Two spin-½ fermions on a ring with two barriers

Two spin-½ fermions (ħ = m = 1) move in the continuum on a ring of circumference 4, with −2 ≤ x ≤ 2, in the potential v(x) = 2χ[−1.5, −0.5] + 0.5χ[0.5, 1.5], where χ is 1 on its interval and 0 elsewhere. They have the Rydberg-dressed repulsion w(r) = 1/[1 + (r/2)⁶] along the chord r = (4/π)|sin(πΔx/4)|. E is the lowest singlet without flux. What does a flux Φ of half a quantum do?

Bounds, including those on w and one-particle levels, are rounded outwards (lower ones down, upper ones up). Tabulated gaps come from the printed numbers.

The lowest one-particle levels are:
Φ | orbital | free wavenumber | energy to first order in v | certified at least
0 | 1 | 0 | 0 + 0.625 | 0.457
0 | 2, 3 | ±(1/2)π | 1.234 + 0.625 ± 0.398 | 1.433, 2.268
½ | 1, 2 | ±(1/4)π | 0.308 + 0.625 ± 0.338 | 0.582, 1.027
Dropping w gives E ≥ 2 × 0.457 = 0.914, and w ≥ w(4/π) ≥ 0.937 raises that to 1.851.

A preliminary trial state gives E ≤ 1.9. Bazley's inequality w ≥ P[P(w + c)⁻¹P]⁻¹P − c holds for any projection P and shift c > 0. If P keeps the orbital products with energy under the cutoff 1.9 + c, all others stay at or above 1.9, and a finite matrix gives the bound. For the orbitals (1,1) alone, ⟨w⟩ ≈ 0.983 would become 1/0.5944 − 0.7 ≈ 0.982 at c = 0.7. The cutoff 2.6 keeps (1,1) and (1,2), where 1/(w + 0.7) ≈ [[0.594, 0], [0, 0.590]]. From unrounded entries and orbital energies, H becomes [[1.898, 0], [0, 2.886]], which gives 1.898. The final trial state's main configurations in the first eight orbitals have these uncertified weights.
orbitals | energy | in that matrix's lowest state | in the final trial state
(1,1) | 2 × 0.457 = 0.914 | 1.0000 | 0.9999
all others | – | under 0.0005 | 0.0001

Rayleigh–Ritz gives upper bounds, and gaps are relative to w's effect, 0.984.
c | cutoff | states | lower | upper | gap | time
0.7 | 2.6 | 2 | 1.89805 | 1.89838 | 0.034% | 30 ms
3 | 4.9 | 6 | 1.898127 | 1.898184 | 0.0058% | 20 ms
10 | 11.9 | 15 | 1.898136 | 1.898178 | 0.0043% | 20 ms
30 | 31.9 | 39 | 1.898136 | 1.898177 | 0.0042% | 30 ms
At the fixed cutoff 11.9, c = 0.5 gives 1.898133, c = 5 gives 1.898136, c = 10 gives 1.898136 and c = 11 gives only the omitted states' 11.9 − 11 = 0.9. Altogether 1.898136 ≤ E ≤ 1.898177. Even without w, the enclosures of the orbital energies would leave a gap of 4.0×10⁻⁵.

The same method encloses the other states.
state | bound without w | main orbitals and weight | lower | upper | minus E
lowest triplet at Φ = 0 | 1.890 | (1,2), over 99% | 2.855038 | 2.855086 | [0.956861, 0.956950]
lowest singlet at Φ = ½ | 1.164 | (1,1), over 99% | 2.150828 | 2.150854 | [0.252651, 0.252718]
lowest triplet at Φ = ½ | 1.609 | (1,2), over 99% | 2.575075 | 2.575131 | [0.676898, 0.676995]
The flux raises the ground state by between 0.252651 and 0.252718. The ground state is a singlet at both fluxes.

Other repulsions give:
w | ground state at Φ = 0 | at Φ = ½ | shift
0.1/[1 + (r/2)⁶] | singlet [1.01388, 1.01393] | singlet [1.26305, 1.26308] | [0.24912, 0.24920]
0.25/[1 + (r/2)⁶] | singlet [1.16127, 1.16132] | singlet [1.41104, 1.41107] | [0.24972, 0.24980]
0.5/[1 + (r/2)⁶] | singlet [1.40692, 1.40697] | singlet [1.65766, 1.65770] | [0.25069, 0.25078]
1.5/[1 + (r/2)⁶] | singlet [2.38925, 2.38930] | singlet [2.64387, 2.64390] | [0.25457, 0.25465]